What an optimal T2′ certificate looks like

Example 1: the molecule ClOP (SMILES O=PCl), in cc-pVDZ

The molecule ClOP (SMILES O=PCl). Its nuclei are fixed at these points, in Å:
O −0.676 −1.484 0
P 0.513 −0.661 0
Cl −0.135 1.281 0
We keep 18 electrons in 39 localized RHF/cc-pVDZ orbitals, and freeze 22 core electrons. Filled in Hartree–Fock: 1 = sp(O), 2 = p(O), 3 = σ(O–P), 4 = πz(O–P), 5 = sp(P), 6 = σ(P–Cl), 7 = s(Cl), 8 = pz(Cl), 9 = p(Cl). Empty: 10 = σ*(O–P), 11 = πz*(O–P), 12 = σ*(P–Cl). Outer (empty, and beyond the valence shells): 13–21 = s, px, py, pz, dxy, dyz, dz², dxz, dx²−y² on O; 22–30 = s, px, py, pz, dxy, dyz, dz², dxz, dx²−y² on P; 31–39 = s, px, py, pz, dxy, dyz, dz², dxz, dx²−y² on Cl.

H is the Hamiltonian in these orbitals, defined by its integrals rounded to doubles, and E₀ is its lowest singlet energy, in this finite basis and not the continuum. Energies are in millihartree, measured from the Hartree–Fock energy, rounded to −875.11861 hartree. Hartree–Fock means the solution that our iterations reach, which need not be the lowest. Bounds are proved, rounding errors included, and other numbers are only computed. The bounds are rounded outwards, and the windows between them come from the printed numbers. A solve can stop short of its optimum, usually by under 0.1 millihartree, so two solves of the same program can differ slightly.

A lower bound L comes from a semidefinite program that writes H − L as a sum of squares, plus terms that vanish at this electron number and spin. The P, Q and G conditions supply the squares O†O in which O is a sum of terms a_p a_q (P), of terms a†_p a†_q (Q), or of terms a†_p a_q and a constant (G). The T2′ condition supplies (C + u)†(C + u) + (C + v)(C + v)†, whose three-body parts cancel. Here C is a sum of cubic terms a†_p a_q a_r, and u and v are sums of single annihilators. We use the doublet part of T2′, in which C has spin ½ and is a sum of terms E_pq a_r, where E_pq = a†_p↑ a_q↑ + a†_p↓ a_q↓. The dual program minimizes the energy over one- and two-electron density matrices that give the vanishing terms a zero mean and no allowed square a negative one. No real state need have these relaxed density matrices. A square's mean is a quadratic form in its coefficients, so each condition says that this form's matrix has no negative eigenvalue. To write it, we normal-order the terms with respect to Hartree–Fock, and count distinct products of spin-orbital operators as orthonormal.

An upper bound comes from a trial state, for which we try two or more choices of orbitals and starting point, suggested by a rough solve with T2′, and keep the most promising. Apart from the bound, we compute the state's second-order perturbation correction, from a random sample of its terms if there are too many to sum. After the rough solve, each solve starts near the trial state's density matrices or from an earlier solution, so a relaxed value that hardly affects the lower bound can stay too close to the trial state's.

A selected-CI trial state of about 1 million determinants in localized orbitals gives E₀ ≤ −444.4, and second-order perturbation theory would lower its energy by 18.4. P, Q and G give E₀ ≥ −615.0, so the window between the bounds is 170.6 wide. Adding T2′ gives E₀ ≥ −471.1, a window of 26.7.

Where the energy is. The pair energy of two occupied orbitals is the mean of the terms of H that move an electron from each into the empty orbitals.
pair (a selection) | in the trial state | relaxed, with P, Q and G | relaxed, with T2′ too
1,1: sp(O), sp(O) | −17.4 | −28.1 | −18.7
2,3: p(O), σ(O–P) | −21.8 | −29.2 | −23.7
2,4: p(O), πz(O–P) | −32.1 | −38.4 | −34.3
3,4: σ(O–P), πz(O–P) | −25.8 | −33.0 | −27.5
4,4: πz(O–P), πz(O–P) | −25.3 | −32.2 | −26.1
5,5: sp(P), sp(P) | −26.0 | −36.5 | −27.8

Where the slack is. The certificate isn't unique, since a conserved quantity such as N̂ times an annihilator can be moved between C and u and v. We move all of those out of C, which makes its coefficients traceless. A block's weight is the sum of its squared coefficients, its rank counts its orthogonal squares that weigh over 1 millihartree, and its slack is the mean of its squares in the trial state. The slacks add up to the window, apart from rounding. A spin multiplet of squares counts once in the rank, and in full in the weight. With T2′, the ranks can depend on how many squares our solver starts with, and need not be what the optimum requires. With P, Q and G alone:
block | rank | weight | slack
singlet P | 439 | 32000 | 27.98
triplet P | 335 | 72000 | 20.80
singlet Q | 27 | 2400 | 10.51
triplet Q | 4 | 110 | 0.51
singlet G | 261 | 59000 | 82.75
triplet G | 154 | 25000 | 27.97
With T2′:
block | rank | weight | slack
singlet P | 109 | 5800 | 0.33
triplet P | 58 | 3100 | 0.02
singlet Q | 2 | 240 | 0.10
triplet Q | 0 | under 1 | 0.00
singlet G | 18 | 5500 | 3.84
triplet G | 6 | 33 | 0.00
T2′ | 44 | 81000 | 22.37

Dressed annihilators. The Hartree–Fock state is annihilated by a_s if s is empty and by a†_s if s is filled. So call a_s the leading term of s, in u if s is empty and in v if it is filled. Let Z be the Gram matrix of the T2′ squares' coefficients, shared equally between the two spins, and let W be its block on the leading terms. Column s of Z W⁻¹ defines a square τ_s with the coefficient 1 on the leading term of s and 0 on the other leading terms. Here W is nearly singular, so in forming the τ_s we don't count the leading term of 11. With no repulsion, W could be f − μ on the empty orbitals and μ − f on the filled ones, for the Fock matrix f and a Fermi level μ. The table compares them, for the valence orbitals and one outer orbital of each type. It then gives, in thousandths, the trial state's mean of the leading term's square alone (n_s or 1 − n_s, for one spin), its mean of τ_s, and the mean of τ_s at the relaxed density matrices of P, Q and G, where a negative value is a violation. We start the solver with each W_ss near |f_ss − μ|. We stop it once the bound has settled, so a W_ss that hardly affects the bound can still be well off its optimal value.
orbital (a selection) | f_ss | W_ss | leading term alone | τ_s | τ_s, relaxed
1 sp(O) | −850 | 421 | 11.8 | 1.08 | −6.1
2 p(O) | −549 | 175 | 21.3 | 2.13 | 2.6
3 σ(O–P) | −1171 | 730 | 13.3 | 0.96 | −9.0
4 πz(O–P) | −543 | 214 | 38.0 | 2.11 | −18.0
5 sp(P) | −626 | 304 | 28.4 | 1.87 | −14.9
6 σ(P–Cl) | −779 | 423 | 18.3 | 1.75 | −12.4
7 s(Cl) | −930 | 554 | 10.9 | 0.98 | −10.1
8 pz(Cl) | −495 | 180 | 19.4 | 2.33 | −9.5
9 p(Cl) | −489 | 165 | 17.1 | 1.66 | −3.5
10 σ*(O–P) | 419 | 321 | 16.3 | 1.43 | −8.9
11 πz*(O–P) | 57 | 18 | 42.7 | – | –
12 σ*(P–Cl) | 215 | 159 | 24.7 | 2.21 | −17.2
13 outer s(O) | 2096 | 1869 | 2.8 | 0.18 | −0.6
14 outer px(O) | 1276 | 1102 | 4.5 | 0.28 | −0.5
17 outer dxy(O) | 3135 | 2876 | 1.8 | 0.13 | −1.0
22 outer s(P) | 589 | 530 | 2.4 | 0.34 | −0.7
23 outer px(P) | 656 | 597 | 1.9 | 0.30 | −0.5
26 outer dxy(P) | 1071 | 936 | 3.2 | 0.43 | −2.5
31 outer s(Cl) | 1095 | 972 | 2.5 | 0.22 | −1.0
32 outer px(Cl) | 788 | 705 | 4.2 | 0.29 | −0.5
35 outer dxy(Cl) | 1030 | 921 | 6.1 | 0.41 | −3.3

Off the diagonal:
orbitals (a selection) | f_st | W_st
1,3 (occupied) | −312 | 266
6,7 (occupied) | −243 | 202
5,6 (occupied) | −147 | 125
3,5 (occupied) | −144 | 125
13,17 (empty) | 334 | 313
21,30 (empty) | 303 | 280
17,23 (empty) | −292 | −272
21,26 (empty) | −263 | −246

Double excitations. If the state has the amplitude t on the excitation i↑ j↓ → a↑ b↓, then to first order τ_a needs the term −t E_bj a_i and τ_i the term t E_jb a_a, in order to vanish on it. First-order perturbation theory with the diagonal of f gives t = −(ai|bj)/Δ, where Δ = f_aa + f_bb − f_ii − f_jj. The trial state's counterpart is ⟨a†_a↑ a†_b↓ a_j↓ a_i↑⟩.
i,j → a,b (a selection) | (ai|bj) | Δ | first-order t | trial state | coefficient in τ_a | in τ_i
2,2 → 12,12: p(O), p(O) → σ*(P–Cl), σ*(P–Cl) | 47 | 1528 | −0.031 | −0.033 | 0.038 | −0.043
3,2 → 10,12: σ(O–P), p(O) → σ*(O–P), σ*(P–Cl) | 54 | 2354 | −0.023 | −0.022 | 0.021 | −0.024
3,3 → 10,10: σ(O–P), σ(O–P) → σ*(O–P), σ*(O–P) | 117 | 3180 | −0.037 | −0.038 | 0.036 | −0.041
3,4 → 10,11: σ(O–P), πz(O–P) → σ*(O–P), πz*(O–P) | 88 | 2190 | −0.040 | −0.038 | 0.037 | −0.042
4,2 → 11,12: πz(O–P), p(O) → πz*(O–P), σ*(P–Cl) | 58 | 1364 | −0.043 | −0.040 | – | −0.050
4,4 → 11,11: πz(O–P), πz(O–P) → πz*(O–P), πz*(O–P) | 117 | 1200 | −0.098 | −0.114 | – | −0.131
4,4 → 16,16: πz(O–P), πz(O–P) → outer pz(O), outer pz(O) | 95 | 3662 | −0.026 | −0.022 | 0.030 | −0.016
5,4 → 11,28: sp(P), πz(O–P) → πz*(O–P), outer dz²(P) | −30 | 2053 | 0.015 | 0.023 | – | 0.015
5,5 → 10,10: sp(P), sp(P) → σ*(O–P), σ*(O–P) | 50 | 2090 | −0.024 | −0.039 | 0.044 | −0.044
5,5 → 11,11: sp(P), sp(P) → πz*(O–P), πz*(O–P) | 66 | 1366 | −0.048 | −0.071 | – | −0.092
5,5 → 12,12: sp(P), sp(P) → σ*(P–Cl), σ*(P–Cl) | 45 | 1682 | −0.027 | −0.037 | 0.044 | −0.044
5,5 → 29,29: sp(P), sp(P) → outer dxz(P), outer dxz(P) | 60 | 2760 | −0.022 | −0.029 | 0.026 | −0.021
6,6 → 12,12: σ(P–Cl), σ(P–Cl) → σ*(P–Cl), σ*(P–Cl) | 85 | 1988 | −0.043 | −0.054 | 0.056 | −0.065
8,6 → 11,12: pz(Cl), σ(P–Cl) → πz*(O–P), σ*(P–Cl) | −33 | 1546 | 0.021 | 0.024 | – | 0.035
8,8 → 34,34: pz(Cl), pz(Cl) → outer pz(Cl), outer pz(Cl) | 73 | 2540 | −0.029 | −0.031 | 0.034 | −0.018
8,8 → 36,36: pz(Cl), pz(Cl) → outer dyz(Cl), outer dyz(Cl) | 83 | 2964 | −0.028 | −0.031 | 0.034 | −0.023
8,8 → 37,37: pz(Cl), pz(Cl) → outer dz²(Cl), outer dz²(Cl) | 106 | 2994 | −0.035 | −0.040 | 0.043 | −0.027
8,8 → 38,38: pz(Cl), pz(Cl) → outer dxz(Cl), outer dxz(Cl) | 84 | 2922 | −0.029 | −0.031 | 0.034 | −0.020
9,9 → 32,32: p(Cl), p(Cl) → outer px(Cl), outer px(Cl) | 69 | 2554 | −0.027 | −0.030 | 0.032 | −0.016
9,9 → 35,35: p(Cl), p(Cl) → outer dxy(Cl), outer dxy(Cl) | 86 | 3038 | −0.028 | −0.033 | 0.035 | −0.026
9,9 → 38,38: p(Cl), p(Cl) → outer dxz(Cl), outer dxz(Cl) | 80 | 2910 | −0.027 | −0.030 | 0.032 | −0.024
9,9 → 39,39: p(Cl), p(Cl) → outer dx²−y²(Cl), outer dx²−y²(Cl) | 86 | 3092 | −0.028 | −0.033 | 0.035 | −0.026

Other terms. These are the largest coefficients of E_pq a_r in some of the τ_s. Before each we give the integral (sr|pq), to which its product with a†_s contributes.

τ_2, led by p(O):
p,q,r | (sr|pq) | coefficient
21,21,2: outer dx²−y²(O), outer dx²−y²(O), p(O) | 721 | −0.17
15,15,2: outer py(O), outer py(O), p(O) | 572 | −0.17
17,17,2: outer dxy(O), outer dxy(O), p(O) | 721 | −0.17
14,14,2: outer px(O), outer px(O), p(O) | 541 | −0.15
1,1,2: sp(O), sp(O), p(O) | 677 | −0.14
2,2,2: p(O), p(O), p(O) | 702 | −0.14
13,13,2: outer s(O), outer s(O), p(O) | 568 | −0.14
18,18,2: outer dyz(O), outer dyz(O), p(O) | 697 | −0.12

τ_4, led by πz(O–P):
p,q,r | (sr|pq) | coefficient
19,19,11: outer dz²(O), outer dz²(O), πz*(O–P) | 205 | −0.21
18,18,11: outer dyz(O), outer dyz(O), πz*(O–P) | 195 | −0.20
1,1,11: sp(O), sp(O), πz*(O–P) | 202 | −0.19
20,20,11: outer dxz(O), outer dxz(O), πz*(O–P) | 192 | −0.19
16,16,11: outer pz(O), outer pz(O), πz*(O–P) | 156 | −0.17
17,17,11: outer dxy(O), outer dxy(O), πz*(O–P) | 169 | −0.15
21,21,11: outer dx²−y²(O), outer dx²−y²(O), πz*(O–P) | 168 | −0.15
2,2,11: p(O), p(O), πz*(O–P) | 153 | −0.14

τ_8, led by pz(Cl):
p,q,r | (sr|pq) | coefficient
37,37,8: outer dz²(Cl), outer dz²(Cl), pz(Cl) | 530 | −0.17
34,34,8: outer pz(Cl), outer pz(Cl), pz(Cl) | 426 | −0.17
38,38,8: outer dxz(Cl), outer dxz(Cl), pz(Cl) | 516 | −0.17
37,37,11: outer dz²(Cl), outer dz²(Cl), πz*(O–P) | 67 | −0.16
38,38,11: outer dxz(Cl), outer dxz(Cl), πz*(O–P) | 64 | −0.15
36,36,8: outer dyz(Cl), outer dyz(Cl), pz(Cl) | 517 | −0.15
7,7,11: s(Cl), s(Cl), πz*(O–P) | 69 | −0.15
36,36,11: outer dyz(Cl), outer dyz(Cl), πz*(O–P) | 61 | −0.15

τ_10, led by σ*(O–P):
p,q,r | (sr|pq) | coefficient
1,1,1: sp(O), sp(O), sp(O) | −45 | −0.08
7,7,9: s(Cl), s(Cl), p(Cl) | −48 | −0.07
9,9,9: p(Cl), p(Cl), p(Cl) | −40 | −0.06
3,3,5: σ(O–P), σ(O–P), sp(P) | −75 | −0.06
3,3,3: σ(O–P), σ(O–P), σ(O–P) | 150 | 0.06
5,5,5: sp(P), sp(P), sp(P) | 28 | 0.05
20,20,5: outer dxz(O), outer dxz(O), sp(P) | −62 | −0.05
2,2,5: p(O), p(O), sp(P) | −59 | −0.05

How the squares rebuild H. The term a†_s↑ a†_p↓ a_q↓ a_r↑ has the coefficient (sr|pq) in H. The T2′ squares supply it through products of a cubic term with a single operator from u or v, which can carry any of the four indices, and through products of two cubic terms. Up to rounding, the parts in each row add up to the integral.
integral (a selection) | value | single s | single r | single p | single q | two cubic terms | P | Q and G
(1,2|17,2) | −74 | −2 | −3 | −51 | −3 | −3 | 0 | −14
(1,4|13,16) | 62 | 28 | 11 | 3 | 9 | 8 | 0 | 3
(2,3|2,3) | 85 | 6 | 26 | 6 | 26 | 5 | 1 | 15
(4,11|4,11) | 117 | 29 | 5 | 29 | 5 | 29 | 2 | 18
(4,11|16,11) | −69 | −15 | 0 | −21 | 0 | −16 | 0 | −17
(4,19|13,16) | 70 | 7 | 49 | 2 | −5 | 3 | 0 | 13
(7,8|7,8) | 90 | 26 | 2 | 26 | 2 | −3 | 1 | 37
(7,9|8,38) | 72 | 18 | 2 | 5 | 38 | 2 | 0 | 6
(8,37|8,37) | 106 | 5 | 37 | 5 | 37 | 1 | 5 | 16
(13,16|13,16) | 76 | 2 | 10 | 2 | 10 | 15 | 31 | 5
(31,34|31,34) | 63 | 4 | 7 | 4 | 7 | 17 | 21 | 3

Example 2: fulminic acid with its C–N bond stretched to 1.55 Å, in cc-pVDZ

The definitions and methods carry over from above, with every symbol now referring to this example.

Fulminic acid (CHNO, SMILES C#[N+][O-]), with its C–N bond stretched from 1.15 to 1.55 Å. Its nuclei are fixed at these points, in Å:
C 0 0 1.438
N 0 0 −0.112
O 0 0 −1.29
H 0 0 2.48
We keep 16 electrons in 44 localized RHF/cc-pVDZ orbitals, and freeze 6 core electrons. Filled in Hartree–Fock: 1 = σ(C–N), 2 = πx(C–N), 3 = πy(C–N), 4 = σ(C–H), 5 = σ(N–O), 6 = sp(O), 7 = px(O), 8 = py(O). Empty: 9 = σ*(C–N), 10 = πx*(C–N–O), 11 = πy*(C–N–O), 12 = σ*(C–H), 13 = σ*(N–O). Outer (empty, and beyond the valence shells): 14–22 = s, px, py, pz, dxy, dyz, dz², dxz, dx²−y² on C; 23–31 = s, px, py, pz, dxy, dyz, dz², dxz, dx²−y² on N; 32–40 = s, px, py, pz, dxy, dyz, dz², dxz, dx²−y² on O; 41–44 = s, px, py, pz on H.

Energies are in millihartree, measured from the Hartree–Fock energy, rounded to −167.42034 hartree.

A selected-CI trial state of about 2 million determinants in localized orbitals gives E₀ ≤ −587.1, and second-order perturbation theory would lower its energy by 13.7. P, Q and G give E₀ ≥ −782.6, so the window between the bounds is 195.5 wide. Adding T2′ gives E₀ ≥ −614.0, a window of 26.9.

Where the energy is.
pair (a selection) | in the trial state | relaxed, with P, Q and G | relaxed, with T2′ too
1,3: σ(C–N), πy(C–N) | −31.7 | −41.1 | −33.2
2,3: πx(C–N), πy(C–N) | −43.9 | −51.6 | −45.0
3,3: πy(C–N), πy(C–N) | −32.1 | −39.9 | −33.6
4,4: σ(C–H), σ(C–H) | −23.2 | −33.3 | −24.7
5,7: σ(N–O), px(O) | −24.7 | −32.9 | −26.2
7,8: px(O), py(O) | −38.7 | −45.7 | −40.0

Where the slack is. With P, Q and G alone:
block | rank | weight | slack
singlet P | 650 | 69000 | 31.16
triplet P | 517 | 140000 | 19.73
singlet Q | 26 | 1900 | 9.88
triplet Q | 5 | 510 | 3.31
singlet G | 274 | 84000 | 97.54
triplet G | 159 | 38000 | 33.76
With T2′:
block | rank | weight | slack
singlet P | 242 | 16000 | 0.46
triplet P | 153 | 13000 | 0.04
singlet Q | 4 | 240 | 0.13
triplet Q | 0 | under 1 | 0.00
singlet G | 30 | 8300 | 3.55
triplet G | 2 | 19 | 0.00
T2′ | 57 | 120000 | 22.68

Dressed annihilators.
orbital (a selection) | f_ss | W_ss | leading term alone | τ_s | τ_s, relaxed
1 σ(C–N) | −1026 | 573 | 26.9 | 1.34 | −21.2
2 πx(C–N) | −458 | 130 | 75.9 | 5.29 | −9.3
3 πy(C–N) | −458 | 130 | 75.9 | 5.26 | −9.4
4 σ(C–H) | −853 | 436 | 18.1 | 1.20 | −14.3
5 σ(N–O) | −1348 | 855 | 17.2 | 0.97 | −13.7
6 sp(O) | −1002 | 531 | 11.7 | 1.02 | −9.5
7 px(O) | −577 | 192 | 40.3 | 3.72 | −9.1
8 py(O) | −577 | 192 | 40.3 | 3.72 | −9.1
9 σ*(C–N) | 410 | 266 | 29.8 | 5.52 | −6.5
10 πx*(C–N–O) | 105 | 74 | 93.4 | 6.44 | −34.9
11 πy*(C–N–O) | 105 | 74 | 93.4 | 6.42 | −34.9
12 σ*(C–H) | 567 | 437 | 11.1 | 1.82 | −1.8
13 σ*(N–O) | 765 | 562 | 16.4 | 1.44 | −5.3
14 outer s(C) | 863 | 760 | 1.3 | 0.23 | −0.6
15 outer px(C) | 687 | 570 | 3.4 | 0.31 | −0.9
18 outer dxy(C) | 1378 | 1236 | 2.0 | 0.15 | −1.3
23 outer s(N) | 1488 | 1302 | 1.4 | 0.26 | −0.3
24 outer px(N) | 999 | 861 | 3.4 | 0.29 | −0.9
27 outer dxy(N) | 1950 | 1774 | 1.7 | 0.14 | −1.5
32 outer s(O) | 2225 | 1995 | 3.0 | 0.15 | −0.4
33 outer px(O) | 1243 | 1070 | 5.0 | 0.25 | −0.8
36 outer dxy(O) | 2898 | 2665 | 1.8 | 0.09 | −1.2
41 outer s(H) | 498 | 369 | 0.8 | 0.25 | 0.4
42 outer px(H) | 1720 | 1456 | 0.7 | 0.07 | −0.3

Off the diagonal:
orbitals (a selection) | f_st | W_st
5,6 (occupied) | −320 | 270
1,5 (occupied) | −171 | 138
2,7 (occupied) | −154 | 106
1,4 (occupied) | −90 | 64
30,39 (empty) | 627 | 579
32,38 (empty) | 531 | 495
23,29 (empty) | 497 | 450
20,44 (empty) | 479 | 471

Double excitations.
i,j → a,b (a selection) | (ai|bj) | Δ | first-order t | trial state | coefficient in τ_a | in τ_i
1,1 → 9,9: σ(C–N), σ(C–N) → σ*(C–N), σ*(C–N) | 156 | 2872 | −0.054 | −0.066 | 0.055 | −0.066
1,3 → 9,11: σ(C–N), πy(C–N) → σ*(C–N), πy*(C–N–O) | 117 | 1999 | −0.059 | −0.058 | 0.050 | −0.066
2,2 → 9,9: πx(C–N), πx(C–N) → σ*(C–N), σ*(C–N) | 33 | 1736 | −0.019 | −0.040 | 0.078 | −0.053
2,2 → 10,10: πx(C–N), πx(C–N) → πx*(C–N–O), πx*(C–N–O) | 147 | 1126 | −0.131 | −0.160 | 0.199 | −0.175
2,3 → 10,11: πx(C–N), πy(C–N) → πx*(C–N–O), πy*(C–N–O) | 121 | 1126 | −0.107 | −0.090 | 0.135 | −0.116
2,8 → 10,11: πx(C–N), py(O) → πx*(C–N–O), πy*(C–N–O) | −14 | 1245 | 0.011 | 0.031 | −0.053 | 0.033
3,1 → 9,11: πy(C–N), σ(C–N) → σ*(C–N), πy*(C–N–O) | 28 | 1999 | −0.014 | −0.033 | 0.018 | −0.030
3,2 → 10,11: πy(C–N), πx(C–N) → πx*(C–N–O), πy*(C–N–O) | 13 | 1126 | −0.012 | −0.049 | 0.046 | −0.042
3,8 → 11,11: πy(C–N), py(O) → πy*(C–N–O), πy*(C–N–O) | −13 | 1245 | 0.010 | 0.055 | −0.078 | 0.042
4,4 → 12,12: σ(C–H), σ(C–H) → σ*(C–H), σ*(C–H) | 141 | 2840 | −0.050 | −0.065 | 0.061 | −0.055
5,5 → 13,13: σ(N–O), σ(N–O) → σ*(N–O), σ*(N–O) | 199 | 4226 | −0.047 | −0.052 | 0.053 | −0.054
7,5 → 10,13: px(O), σ(N–O) → πx*(C–N–O), σ*(N–O) | −100 | 2795 | 0.036 | 0.034 | −0.039 | 0.043
7,7 → 10,33: px(O), px(O) → πx*(C–N–O), outer px(O) | −63 | 2502 | 0.025 | 0.021 | −0.024 | 0.020
7,8 → 10,11: px(O), py(O) → πx*(C–N–O), πy*(C–N–O) | 87 | 1364 | −0.064 | −0.057 | 0.082 | −0.090
7,8 → 33,34: px(O), py(O) → outer px(O), outer py(O) | 89 | 3640 | −0.024 | −0.021 | 0.026 | −0.014
8,8 → 11,11: py(O), py(O) → πy*(C–N–O), πy*(C–N–O) | 104 | 1364 | −0.076 | −0.082 | 0.099 | −0.117
8,8 → 34,34: py(O), py(O) → outer py(O), outer py(O) | 115 | 3640 | −0.032 | −0.030 | 0.036 | −0.016

Other terms.

τ_1, led by σ(C–N):
p,q,r | (sr|pq) | coefficient
1,9,9: σ(C–N), σ*(C–N), σ*(C–N) | 156 | −0.07
3,11,9: πy(C–N), πy*(C–N–O), σ*(C–N) | 117 | −0.07
2,10,9: πx(C–N), πx*(C–N–O), σ*(C–N) | 117 | −0.07
22,22,9: outer dx²−y²(C), outer dx²−y²(C), σ*(C–N) | 84 | −0.06
18,18,9: outer dxy(C), outer dxy(C), σ*(C–N) | 84 | −0.06
27,27,9: outer dxy(N), outer dxy(N), σ*(C–N) | −135 | 0.06
31,31,9: outer dx²−y²(N), outer dx²−y²(N), σ*(C–N) | −135 | 0.06
15,15,9: outer px(C), outer px(C), σ*(C–N) | 70 | −0.06

τ_2, led by πx(C–N):
p,q,r | (sr|pq) | coefficient
15,10,15: outer px(C), πx*(C–N–O), outer px(C) | 46 | −0.26
15,15,10: outer px(C), outer px(C), πx*(C–N–O) | 92 | −0.25
22,22,10: outer dx²−y²(C), outer dx²−y²(C), πx*(C–N–O) | 108 | −0.21
18,18,10: outer dxy(C), outer dxy(C), πx*(C–N–O) | 108 | −0.21
21,21,10: outer dxz(C), outer dxz(C), πx*(C–N–O) | 94 | −0.19
24,24,10: outer px(N), outer px(N), πx*(C–N–O) | −124 | 0.18
2,10,10: πx(C–N), πx*(C–N–O), πx*(C–N–O) | 147 | −0.18
27,27,10: outer dxy(N), outer dxy(N), πx*(C–N–O) | −167 | 0.17

τ_8, led by py(O):
p,q,r | (sr|pq) | coefficient
34,34,8: outer py(O), outer py(O), py(O) | 579 | −0.21
36,36,11: outer dxy(O), outer dxy(O), πy*(C–N–O) | 180 | −0.20
40,40,11: outer dx²−y²(O), outer dx²−y²(O), πy*(C–N–O) | 180 | −0.20
6,6,11: sp(O), sp(O), πy*(C–N–O) | 192 | −0.19
37,37,11: outer dyz(O), outer dyz(O), πy*(C–N–O) | 174 | −0.19
40,40,8: outer dx²−y²(O), outer dx²−y²(O), py(O) | 690 | −0.18
36,36,8: outer dxy(O), outer dxy(O), py(O) | 690 | −0.18
34,34,11: outer py(O), outer py(O), πy*(C–N–O) | 146 | −0.18

τ_13, led by σ*(N–O):
p,q,r | (sr|pq) | coefficient
6,6,6: sp(O), sp(O), sp(O) | 63 | 0.11
13,5,38: σ*(N–O), σ(N–O), outer dz²(O) | −27 | 0.07
35,35,6: outer pz(O), outer pz(O), sp(O) | 44 | 0.07
9,1,20: σ*(C–N), σ(C–N), outer dz²(C) | −18 | −0.07
13,5,29: σ*(N–O), σ(N–O), outer dz²(N) | −42 | 0.06
13,38,6: σ*(N–O), outer dz²(O), sp(O) | 50 | 0.06
6,6,5: sp(O), sp(O), σ(N–O) | −157 | −0.06
13,5,5: σ*(N–O), σ(N–O), σ(N–O) | 199 | 0.05

How the squares rebuild H.
integral (a selection) | value | single s | single r | single p | single q | two cubic terms | P | Q and G
(1,9|1,9) | 156 | 38 | 17 | 38 | 17 | 17 | 6 | 23
(5,13|5,13) | 199 | 44 | 32 | 44 | 32 | 8 | 3 | 34
(5,13|35,13) | −75 | −38 | 5 | −15 | 7 | −4 | 1 | −31
(6,7|6,7) | 101 | 28 | 4 | 28 | 4 | −2 | 1 | 37
(6,7|32,33) | 84 | 35 | 15 | 5 | 12 | 10 | 0 | 7
(6,7|40,7) | 82 | 4 | 3 | 49 | 1 | 4 | 0 | 21
(12,44|12,44) | 113 | −3 | 37 | −3 | 37 | −9 | 56 | −1
(13,38|13,38) | 88 | −2 | 29 | −2 | 29 | 3 | 25 | 5

Example 3: cis-diazene with its N3–H4 bond stretched to 1.70 Å, in cc-pVDZ

The definitions and methods carry over from above, with every symbol now referring to this example.

cis-diazene (H₂N₂, SMILES [H]/N=N\[H], with its heavy atoms numbered from the left), with its N3–H4 bond stretched from 1.04 to 1.70 Å. Its nuclei are fixed at these points, in Å:
H1 −0.804 −1.1 0
N2 0.127 −0.627 0
N3 0.171 0.577 0
H4 −1.284 1.455 0
We keep 12 electrons in 36 localized RHF/cc-pVDZ orbitals, and freeze 4 core electrons. Filled in Hartree–Fock: 1 = σ(H1–N2), 2 = sp(N2), 3 = σ(N2–N3), 4 = πz(N2–N3), 5 = sp(N3), 6 = σ(N3–H4). Empty: 7 = σ*(H1–N2), 8 = σ*(N2–N3), 9 = πz*(N2–N3), 10 = σ*(N3–H4). Outer (empty, and beyond the valence shells): 11–14 = s, px, py, pz on H1; 15–23 = s, px, py, pz, dxy, dyz, dz², dxz, dx²−y² on N2; 24–32 = s, px, py, pz, dxy, dyz, dz², dxz, dx²−y² on N3; 33–36 = s, px, py, pz on H4.

Energies are in millihartree, measured from the Hartree–Fock energy, rounded to −109.89584 hartree.

A selected-CI trial state of about 1 million determinants in localized orbitals gives E₀ ≤ −393.8, and second-order perturbation theory would lower its energy by 5.9. P, Q and G give E₀ ≥ −508.8, so the window between the bounds is 115.0 wide. Adding T2′ gives E₀ ≥ −404.9, a window of 11.1.

Where the energy is.
pair (a selection) | in the trial state | relaxed, with P, Q and G | relaxed, with T2′ too
1,1: σ(H1–N2), σ(H1–N2) | −26.4 | −36.1 | −27.2
2,2: sp(N2), sp(N2) | −22.3 | −32.6 | −23.1
2,4: sp(N2), πz(N2–N3) | −24.4 | −30.7 | −25.5
3,4: σ(N2–N3), πz(N2–N3) | −31.2 | −39.9 | −32.2
4,4: πz(N2–N3), πz(N2–N3) | −33.4 | −38.3 | −34.1
5,5: sp(N3), sp(N3) | −23.4 | −34.6 | −24.3
6,6: σ(N3–H4), σ(N3–H4) | −47.8 | −51.7 | −48.3

Where the slack is. With P, Q and G alone:
block | rank | weight | slack
singlet P | 468 | 62000 | 19.05
triplet P | 382 | 120000 | 13.93
singlet Q | 14 | 1300 | 5.79
triplet Q | 1 | 200 | 1.50
singlet G | 183 | 63000 | 54.40
triplet G | 114 | 31000 | 20.22
With T2′:
block | rank | weight | slack
singlet P | 204 | 18000 | 0.18
triplet P | 150 | 18000 | 0.03
singlet Q | 1 | 89 | 0.05
triplet Q | 0 | under 1 | 0.00
singlet G | 22 | 5000 | 1.36
triplet G | 5 | 41 | 0.00
T2′ | 44 | 94000 | 9.41

Dressed annihilators.
orbital (a selection) | f_ss | W_ss | leading term alone | τ_s | τ_s, relaxed
1 σ(H1–N2) | −860 | 492 | 20.2 | 0.75 | −8.3
2 sp(N2) | −647 | 268 | 29.8 | 1.64 | −6.2
3 σ(N2–N3) | −1221 | 770 | 15.3 | 0.54 | −11.3
4 πz(N2–N3) | −557 | 239 | 49.0 | 1.25 | −20.8
5 sp(N3) | −730 | 316 | 22.7 | 1.17 | −3.2
6 σ(N3–H4) | −475 | 179 | 87.5 | 2.01 | 8.8
7 σ*(H1–N2) | 494 | 357 | 15.5 | 0.61 | −2.2
8 σ*(N2–N3) | 850 | 638 | 14.5 | 0.38 | −6.4
9 πz*(N2–N3) | 179 | 52 | 46.9 | 2.16 | 9.3
10 σ*(N3–H4) | 171 | 105 | 101.3 | 2.78 | −20.2
11 outer s(H1) | 607 | 499 | 1.1 | 0.15 | 0.1
12 outer px(H1) | 2312 | 2048 | 0.5 | 0.03 | −0.1
15 outer s(N2) | 1524 | 1351 | 2.4 | 0.11 | −0.3
16 outer px(N2) | 1110 | 971 | 3.2 | 0.12 | −0.2
19 outer dxy(N2) | 2588 | 2322 | 2.1 | 0.10 | −1.2

Off the diagonal:
orbitals (a selection) | f_st | W_st
3,5 (occupied) | −210 | 182
1,2 (occupied) | −163 | 138
2,3 (occupied) | −162 | 139
1,3 (occupied) | −155 | 133
20,29 (empty) | 540 | 493
19,28 (empty) | 530 | 488
12,19 (empty) | −391 | −370
26,32 (empty) | 371 | 347

Double excitations.
i,j → a,b (a selection) | (ai|bj) | Δ | first-order t | trial state | coefficient in τ_a | in τ_i
1,1 → 7,7: σ(H1–N2), σ(H1–N2) → σ*(H1–N2), σ*(H1–N2) | 164 | 2708 | −0.061 | −0.077 | 0.072 | −0.069
1,4 → 7,9: σ(H1–N2), πz(N2–N3) → σ*(H1–N2), πz*(N2–N3) | −50 | 2090 | 0.024 | 0.020 | −0.020 | 0.015
1,6 → 10,10: σ(H1–N2), σ(N3–H4) → σ*(N3–H4), σ*(N3–H4) | 1 | 1677 | −0.001 | 0.026 | −0.036 | 0.032
2,2 → 9,9: sp(N2), sp(N2) → πz*(N2–N3), πz*(N2–N3) | 46 | 1652 | −0.028 | −0.033 | 0.044 | −0.051
2,2 → 10,10: sp(N2), sp(N2) → σ*(N3–H4), σ*(N3–H4) | 45 | 1636 | −0.028 | −0.041 | 0.055 | −0.058
2,2 → 16,16: sp(N2), sp(N2) → outer px(N2), outer px(N2) | 60 | 3514 | −0.017 | −0.020 | 0.022 | −0.009
2,5 → 10,10: sp(N2), sp(N3) → σ*(N3–H4), σ*(N3–H4) | −11 | 1719 | 0.006 | 0.021 | −0.031 | 0.025
2,6 → 10,10: sp(N2), σ(N3–H4) → σ*(N3–H4), σ*(N3–H4) | 9 | 1464 | −0.006 | −0.061 | 0.071 | −0.070
3,3 → 8,8: σ(N2–N3), σ(N2–N3) → σ*(N2–N3), σ*(N2–N3) | 180 | 4142 | −0.043 | −0.049 | 0.050 | −0.047
3,4 → 8,9: σ(N2–N3), πz(N2–N3) → σ*(N2–N3), πz*(N2–N3) | 135 | 2807 | −0.048 | −0.047 | 0.052 | −0.048
4,2 → 9,10: πz(N2–N3), sp(N2) → πz*(N2–N3), σ*(N3–H4) | 57 | 1554 | −0.037 | −0.039 | 0.041 | −0.046
4,4 → 9,9: πz(N2–N3), πz(N2–N3) → πz*(N2–N3), πz*(N2–N3) | 173 | 1472 | −0.118 | −0.152 | 0.163 | −0.159
4,6 → 9,10: πz(N2–N3), σ(N3–H4) → πz*(N2–N3), σ*(N3–H4) | −51 | 1382 | 0.037 | 0.028 | −0.033 | 0.030
5,5 → 9,9: sp(N3), sp(N3) → πz*(N2–N3), πz*(N2–N3) | 65 | 1818 | −0.036 | −0.048 | 0.060 | −0.073
5,5 → 10,10: sp(N3), sp(N3) → σ*(N3–H4), σ*(N3–H4) | 53 | 1802 | −0.029 | −0.034 | 0.048 | −0.064
5,5 → 24,24: sp(N3), sp(N3) → outer s(N3), outer s(N3) | 78 | 4456 | −0.018 | −0.021 | 0.022 | −0.016
5,6 → 10,10: sp(N3), σ(N3–H4) → σ*(N3–H4), σ*(N3–H4) | −3 | 1547 | 0.002 | 0.045 | −0.065 | 0.046
6,2 → 7,10: σ(N3–H4), sp(N2) → σ*(H1–N2), σ*(N3–H4) | −8 | 1787 | 0.004 | 0.019 | −0.024 | 0.020
6,4 → 9,10: σ(N3–H4), πz(N2–N3) → πz*(N2–N3), σ*(N3–H4) | −9 | 1382 | 0.007 | 0.020 | −0.017 | 0.021
6,6 → 7,10: σ(N3–H4), σ(N3–H4) → σ*(H1–N2), σ*(N3–H4) | −8 | 1615 | 0.005 | 0.033 | −0.027 | 0.044
6,6 → 10,10: σ(N3–H4), σ(N3–H4) → σ*(N3–H4), σ*(N3–H4) | 172 | 1292 | −0.133 | −0.230 | 0.225 | −0.276

Other terms.

τ_1, led by σ(H1–N2):
p,q,r | (sr|pq) | coefficient
13,13,1: outer py(H1), outer py(H1), σ(H1–N2) | 635 | −0.19
14,14,1: outer pz(H1), outer pz(H1), σ(H1–N2) | 629 | −0.19
12,12,1: outer px(H1), outer px(H1), σ(H1–N2) | 641 | −0.18
14,14,7: outer pz(H1), outer pz(H1), σ*(H1–N2) | 111 | −0.13
13,13,7: outer py(H1), outer py(H1), σ*(H1–N2) | 106 | −0.13
7,7,1: σ*(H1–N2), σ*(H1–N2), σ(H1–N2) | 664 | −0.12
11,7,11: outer s(H1), σ*(H1–N2), outer s(H1) | 49 | −0.12
11,11,7: outer s(H1), outer s(H1), σ*(H1–N2) | 72 | −0.11

τ_5, led by sp(N3):
p,q,r | (sr|pq) | coefficient
5,5,5: sp(N3), sp(N3), sp(N3) | 794 | −0.17
26,26,5: outer py(N3), outer py(N3), sp(N3) | 508 | −0.14
36,36,10: outer pz(H4), outer pz(H4), σ*(N3–H4) | 37 | −0.14
36,10,36: outer pz(H4), σ*(N3–H4), outer pz(H4) | 2 | −0.12
35,35,10: outer py(H4), outer py(H4), σ*(N3–H4) | 38 | −0.11
36,6,36: outer pz(H4), σ(N3–H4), outer pz(H4) | −1 | 0.11
24,24,5: outer s(N3), outer s(N3), sp(N3) | 546 | −0.11
8,32,5: σ*(N2–N3), outer dx²−y²(N3), sp(N3) | −54 | 0.11

τ_7, led by σ*(H1–N2):
p,q,r | (sr|pq) | coefficient
14,14,7: outer pz(H1), outer pz(H1), σ*(H1–N2) | 615 | 0.10
12,12,7: outer px(H1), outer px(H1), σ*(H1–N2) | 645 | 0.10
13,13,7: outer py(H1), outer py(H1), σ*(H1–N2) | 624 | 0.09
1,1,7: σ(H1–N2), σ(H1–N2), σ*(H1–N2) | 664 | 0.09
14,22,7: outer pz(H1), outer dxz(N2), σ*(H1–N2) | −3 | −0.08
13,13,1: outer py(H1), outer py(H1), σ(H1–N2) | 106 | 0.08
14,1,14: outer pz(H1), σ(H1–N2), outer pz(H1) | 69 | 0.08
14,14,1: outer pz(H1), outer pz(H1), σ(H1–N2) | 111 | 0.08

τ_10, led by σ*(N3–H4):
p,q,r | (sr|pq) | coefficient
36,36,6: outer pz(H4), outer pz(H4), σ(N3–H4) | −165 | −0.33
33,33,6: outer s(H4), outer s(H4), σ(N3–H4) | −115 | −0.28
35,35,6: outer py(H4), outer py(H4), σ(N3–H4) | −161 | −0.27
34,34,6: outer px(H4), outer px(H4), σ(N3–H4) | −154 | −0.27
6,6,10: σ(N3–H4), σ(N3–H4), σ*(N3–H4) | 502 | 0.23
34,34,10: outer px(H4), outer px(H4), σ*(N3–H4) | 498 | 0.23
10,6,6: σ*(N3–H4), σ(N3–H4), σ(N3–H4) | 172 | 0.22
36,36,10: outer pz(H4), outer pz(H4), σ*(N3–H4) | 486 | 0.20

How the squares rebuild H.
integral (a selection) | value | single s | single r | single p | single q | two cubic terms | P | Q and G
(1,7|12,7) | −77 | 8 | −3 | −9 | −9 | −28 | −15 | −21
(3,8|3,8) | 180 | 35 | 36 | 35 | 36 | 9 | 3 | 26
(4,5|9,30) | −44 | −12 | −4 | −1 | −11 | −6 | 0 | −9
(4,9|4,9) | 173 | 41 | 10 | 41 | 10 | 44 | 3 | 26
(5,6|5,6) | 41 | 16 | 0 | 16 | 0 | 0 | 1 | 7
(5,6|5,10) | 45 | 18 | 0 | 18 | 4 | 3 | 0 | 3
(5,6|24,25) | −43 | −24 | −3 | 0 | −5 | −8 | −1 | −4
(6,10|25,10) | 84 | 8 | 3 | 28 | −2 | 29 | 1 | 16
(7,12|7,12) | 101 | 0 | 24 | 0 | 24 | −1 | 52 | 1
(24,27|24,27) | 90 | 3 | 5 | 3 | 5 | 12 | 54 | 9